Density-matrix bounds for singlet dichlorocarbene (CCl₂) as the C–Cl1 bond stretches, (6e, 6o)

The model geometry, chosen for the singlet, is C2v, with these bond lengths in Å: each C–Cl 1.72. Angle: Cl1–C–Cl2 109°. From there C–Cl1 is set to r = 1.5, 1.72, 2.1, 2.5, 2.9, 3.4 and 4.3 Å, the pieces moving rigidly. At each point H is the Coulomb Hamiltonian of 6 electrons in the 6 natural orbitals of a ¹A′ CASSCF/cc-pVDZ solution, with 17 inner orbitals (13 a′, 4 a″) kept full. This finite model is defined by its integrals in double precision, and its lower bounds say nothing about the continuum.

Orbitals at 1.72 Å (Cs labels; main atomic weights):
1 (a′): σ(C–Cl); Cl 3p 54%, C 2s 31%
2 (a′): σ(C–Cl); Cl 3p 63%, C 2p 35%
3 (a′): on C; C 2p 48%, C 2s 46%
4 (a″): π*(C–Cl); C 2p 81%, Cl 3p 13%
5 (a′): σ*(C–Cl); Cl 3p 39%, C 2p 33%
6 (a′): σ*(C–Cl); C 2p 55%, Cl 3p 33%

E(r) is H's lowest singlet eigenvalue, in millihartree (mEh) from −956.762 hartree. The correlation energy will mean its depth below the restricted Hartree–Fock solution of H that is reached from Φ, the closed-shell determinant of these orbitals with most weight in that state. How do the lower bounds hold up along this path, and do MP2 or coupled cluster fall below them?

Energy bounds are rounded outwards (lower ones down, upper ones up), and MP2, CCSD and CCSD(T) energies towards E. The bounds' gaps, and the percentages that follow, come from the printed numbers.

⟨H⟩ is linear in the one- and two-electron density matrices (the moments), so its minimum under conditions that every state obeys is a lower bound, here certified in interval arithmetic. The minimizing moments are called the optimum. With annihilators a, occupations n = a†a and their total N, ⟨B†B⟩ ≥ 0 for any linear combination B of monomials aa (D), a†a† (Q) or a†a (G). For aaa (T1) or a†aa (T2), the three-electron terms cancel in ⟨B†B + BB†⟩ ≥ 0. The moments are spin-invariant, and obey the sum rules ⟨X(N − 6)⟩ = ⟨XS_z⟩ = 0 for X = 1 or a†a.

Full CI gives the trial state Ψ (¹A′), which is numerically exact, so the gaps below are the lower bounds' own slack.
r | natural occupations | weight of Φ | correlation energy | E ≤
1.5 Å | 1.99 1.98 1.94 0.06 0.03 0.01 | 0.95 | 50.9 | −20.400
1.72 Å | 1.98 1.98 1.93 0.06 0.03 0.03 | 0.94 | 60.2 | −60.472
2.1 Å | 1.98 1.95 1.90 0.08 0.07 0.03 | 0.91 | 75.7 | −43.675
2.5 Å | 1.98 1.94 1.80 0.20 0.06 0.03 | 0.86 | 94.3 | −10.814
2.9 Å | 1.98 1.94 1.59 0.41 0.06 0.03 | 0.76 | 122 | 11.836
3.4 Å | 1.98 1.94 1.30 0.70 0.05 0.03 | 0.62 | 161 | 23.490
4.3 Å | 1.98 1.94 1.07 0.93 0.05 0.03 | 0.51 | 207 | 27.288

Lower bounds, with each gap as a share of the correlation energy:
r | DQ | DQG | DQG+T1 | DQG+T1+T2
1.5 Å | −106.5 (169%) | −23.96 (7.0%) | −21.248 (1.7%) | −20.442 (0.083%)
1.72 Å | −161.1 (167%) | −65.33 (8.1%) | −61.808 (2.2%) | −60.557 (0.14%)
2.1 Å | −156.2 (149%) | −50.52 (9.0%) | −45.91 (3.0%) | −43.831 (0.21%)
2.5 Å | −123.1 (119%) | −19.05 (8.7%) | −13.56 (2.9%) | −11.005 (0.20%)
2.9 Å | −111.2 (101%) | 2.95 (7.3%) | 8.99 (2.3%) | 11.664 (0.14%)
3.4 Å | −110.5 (83%) | 14.92 (5.3%) | 20.90 (1.6%) | 23.374 (0.072%)
4.3 Å | −110.8 (67%) | 19.51 (3.8%) | 25.21 (1.0%) | 27.223 (0.031%)
mean seconds | 0.04 | 0.08 | 0.2 | 0.7

Next is the DQG optimum, uncertified. An eigenvalue is the least value of a condition's mean square over B with coefficients of norm 1 (– if above −10⁻⁵).
r | DQG gap | largest difference from Ψ's occupations | T1 eigenvalue | T2 eigenvalue | gap closed by T1
1.5 Å | 3.56 | 0.0085 | −0.0054 | −0.0078 | 76%
1.72 Å | 4.858 | 0.013 | −0.0076 | −0.0099 | 72%
2.1 Å | 6.845 | 0.017 | −0.010 | −0.013 | 67%
2.5 Å | 8.236 | 0.018 | −0.011 | −0.015 | 67%
2.9 Å | 8.886 | 0.016 | −0.014 | −0.020 | 68%
3.4 Å | 8.57 | 0.014 | −0.016 | −0.024 | 70%
4.3 Å | 7.778 | 0.018 | −0.016 | −0.024 | 73%

At 1.72 Å, Ψ has the leading weights |222000⟩ 0.941, |220200⟩ 0.030, |112011⟩ 0.0078 (digits are occupations of that point's natural orbitals, in order). The DQG optimum violates T1, for example on orbitals 2 [σ(C–Cl)], 3 [on C], 4 [π*(C–Cl)] and 6 [σ*(C–Cl)]. Take B₁ = a₆↑a₄↓a₄↑, B₂ = a₆↑a₃↓a₃↑ and B₃ = a₆↑a₂↓a₂↑ (braces are anticommutators).
rounded mean of | Ψ | DQG
{B₁†, B₁} = n₄↑n₄↓n₆↑ + (1−n₄↑)(1−n₄↓)(1−n₆↑) = 1 − n₄↑ − n₄↓ − n₆↑ + n₄↑n₄↓ + n₄↑n₆↑ + n₄↓n₆↑ | 0.9551 | 0.9608
{B₂†, B₂} = n₃↑n₃↓n₆↑ + (1−n₃↑)(1−n₃↓)(1−n₆↑) | 0.0398 | 0.0327
{B₃†, B₃} = n₂↑n₂↓n₆↑ + (1−n₂↑)(1−n₂↓)(1−n₆↑) | 0.0043 | −0.0001
{B₁†, B₂} = [n₆↑ + (1−n₆↑)]a†₄↑a†₄↓a₃↓a₃↑ = a†₄↑a†₄↓a₃↓a₃↑ | −0.1711 | −0.1800
{B₁†, B₃} = [n₆↑ + (1−n₆↑)]a†₄↑a†₄↓a₂↓a₂↑ = a†₄↑a†₄↓a₂↓a₂↑ | −0.0034 | 0.0074
{B₂†, B₃} = [n₆↑ + (1−n₆↑)]a†₃↑a†₃↓a₂↓a₂↑ = a†₃↑a†₃↓a₂↓a₂↑ | 0.0046 | 0.0041
The last column's −0.0001 for B₃ is already impossible, and the cross terms make it worse. For B = B₁ + 4B₂ − 4B₃, ⟨B†B + BB†⟩ = 0.9608 + 16×0.0327 − 16×0.0001 − 8×0.1800 − 8×0.0074 − 32×0.0041 = −0.1480, against 0.1719 in Ψ. Alone, this 3×3 block gives E ≥ −64.97, closing 7.4% of the gap.

That optimum also violates T2, for example on orbitals 4 [π*(C–Cl)] and 5, 6 [σ*(C–Cl)]. Take B₁ = a†₄↑a₆↑a₅↑ and B₂ = a†₆↓a₅↑a₄↓.
rounded mean of | Ψ | DQG
{B₁†, B₁} = (1−n₄↑)n₅↑n₆↑ + n₄↑(1−n₅↑)(1−n₆↑) = n₄↑ − n₄↑n₅↑ − n₄↑n₆↑ + n₅↑n₆↑ | 0.0321 | 0.0350
{B₂†, B₂} = n₄↓n₅↑(1−n₆↓) + (1−n₄↓)(1−n₅↑)n₆↓ | 0.0081 | −0.0004
{B₁†, B₂} = −[n₅↑ + (1−n₅↑)]a†₆↑a†₆↓a₄↓a₄↑ = −a†₆↑a†₆↓a₄↓a₄↑ | −0.0088 | −0.0117
The last column's −0.0004 for B₂ is already impossible, and the cross term makes it worse. For B = B₁ + 2B₂, ⟨B†B + BB†⟩ = 0.0350 − 4×0.0004 − 4×0.0117 = −0.0134, against 0.0293 in Ψ. Alone, this 2×2 block gives E ≥ −65.27, closing 1.2% of the gap.

At 2.9 Å, where the DQG gap is largest in mEh, Ψ has the leading weights |222000⟩ 0.758, |220200⟩ 0.196, |202020⟩ 0.019. The DQG optimum violates T1, for example on orbitals 1 [σ(C–Cl2)], 2 [on C], 4 [σ*(C–Cl1)] and 5 [C 2pπ]. Take B₁ = a₅↑a₄↑a₁↓ and B₂ = a₅↑a₄↑a₂↓.
rounded mean of | Ψ | DQG
{B₁†, B₁} = n₁↓n₄↑n₅↑ + (1−n₁↓)(1−n₄↑)(1−n₅↑) = 1 − n₁↓ − n₄↑ − n₅↑ + n₁↓n₄↑ + n₁↓n₅↑ + n₄↑n₅↑ | 0.012 | 0.004
{B₂†, B₂} = n₂↓n₄↑n₅↑ + (1−n₂↓)(1−n₄↑)(1−n₅↑) | 0.004 | 0.003
{B₁†, B₂} = [n₄↑n₅↑ − (1−n₄↑)(1−n₅↑)]a†₁↓a₂↓ = −(1 − n₄↑ − n₅↑)a†₁↓a₂↓ | −0.004 | −0.008
In the last column the cross term's size exceeds the Cauchy–Schwarz limit √(0.004×0.003) = 0.003. For B = B₁ + B₂, ⟨B†B + BB†⟩ = 0.004 + 0.003 − 2×0.008 = −0.009, against 0.008 in Ψ. Alone, this 2×2 block gives E ≥ 3.07, closing 1.4% of the gap.

That optimum also violates T2, for example on orbitals 1 [σ(C–Cl2)], 2 [on C], 4 [σ*(C–Cl1)] and 6 [σ*(C–Cl2)]. Take B₁ = a†₄↓a₆↑a₂↑ and B₂ = a†₄↓a₆↑a₁↑.
rounded mean of | Ψ | DQG
{B₁†, B₁} = n₂↑(1−n₄↓)n₆↑ + (1−n₂↑)n₄↓(1−n₆↑) = n₄↓ − n₂↑n₄↓ + n₂↑n₆↑ − n₄↓n₆↑ | 0.013 | 0.006
{B₂†, B₂} = n₁↑(1−n₄↓)n₆↑ + (1−n₁↑)n₄↓(1−n₆↑) | 0.004 | 0.003
{B₁†, B₂} = [(1−n₄↓)n₆↑ − n₄↓(1−n₆↑)]a†₂↑a₁↑ = −(n₄↓ − n₆↑)a†₂↑a₁↑ | 0.005 | 0.009
In the last column the cross term's size exceeds the Cauchy–Schwarz limit √(0.006×0.003) = 0.004. For B = B₁ − B₂, ⟨B†B + BB†⟩ = 0.006 + 0.003 − 2×0.009 = −0.009, against 0.007 in Ψ. Alone, this 2×2 block gives E ≥ 3.04, closing 1.0% of the gap.

At 4.3 Å, Ψ has the leading weights |222000⟩ 0.514, |220200⟩ 0.444, |202020⟩ 0.014. The DQG optimum violates T2, for example on orbitals 2 [on C], 3 [σ(C–Cl1)] and 4 [σ*(C–Cl1)]. Take B₁ = a†₂↓a₃↑a₂↑ and B₂ = a†₂↓a₄↑a₂↑.
rounded mean of | Ψ | DQG
{B₁†, B₁} = n₂↑(1−n₂↓)n₃↑ + (1−n₂↑)n₂↓(1−n₃↑) = n₂↓ − n₂↑n₂↓ + n₂↑n₃↑ − n₂↓n₃↑ | 0.002 | 0.003
{B₂†, B₂} = n₂↑(1−n₂↓)n₄↑ + (1−n₂↑)n₂↓(1−n₄↑) | 0.002 | 0.000
{B₁†, B₂} = [n₂↑(1−n₂↓) − (1−n₂↑)n₂↓]a†₃↑a₄↑ = (n₂↑ − n₂↓)a†₃↑a₄↑ | 0.000 | −0.006
In the last column B₂ has a mean square of about zero, which by Cauchy–Schwarz leaves no room for such a cross term. For B = B₁ + B₂, ⟨B†B + BB†⟩ = 0.003 + 0.000 − 2×0.006 = −0.009, against 0.004 in Ψ. Alone, this 2×2 block, the better of two tried, gives E ≥ 19.66, closing 1.9% of the gap.

MP2, CCSD (iterated from the CISD amplitudes) and CCSD(T) are floating-point values for the same H, on the restricted Hartree–Fock solution that Φ relaxes to. A value below a lower bound is marked with the first rung that shows it. Unmarked values lie above E.
r | HOMO–LUMO gap (hartree) | MP2 | CCSD | CCSD(T)
1.5 Å | 0.65 | −2.1 | −20.241 | −20.341
1.72 Å | 0.63 | −38.3 | −60.19 | −60.375
2.1 Å | 0.57 | −14.9 | −43.08 | −43.512
2.5 Å | 0.41 | 27.1 | −9.93 | −10.786
2.9 Å | 0.30 | 63.9 | 12.83 | 11.08 < DQG+T1+T2
3.4 Å | 0.22 | 91.2 | 24.30 | 20.4 < DQG+T1
4.3 Å | 0.14 | 88.7 | 27.55 | 19.6 < DQG+T1
CCSD(T) is below this H's exact energy at 2.9 Å, 3.4 Å and 4.3 Å, at 4.3 Å by at least 27.223 − 19.6 = 7.623 mEh (3.7% of the correlation energy).

One point's lower bound and another's upper bound enclose E(4.3 Å) − E(1.72 Å), which the trial energies put at 87.76.
conditions | at least | at most | width over that
DQG | 19.51 − (−60.472) = 79.982 | 27.288 − (−65.33) = 92.618 | 14%
DQG+T1 | 25.21 − (−60.472) = 85.682 | 27.288 − (−61.808) = 89.096 | 3.9%
DQG+T1+T2 | 27.223 − (−60.472) = 87.695 | 27.288 − (−60.557) = 87.845 | 0.17%
DQG proves that 1.72 Å is the lowest of these points in this orbital space, whereas DQ cannot rule out 1.5 Å, 2.1 Å, 2.5 Å, 2.9 Å, 3.4 Å or 4.3 Å.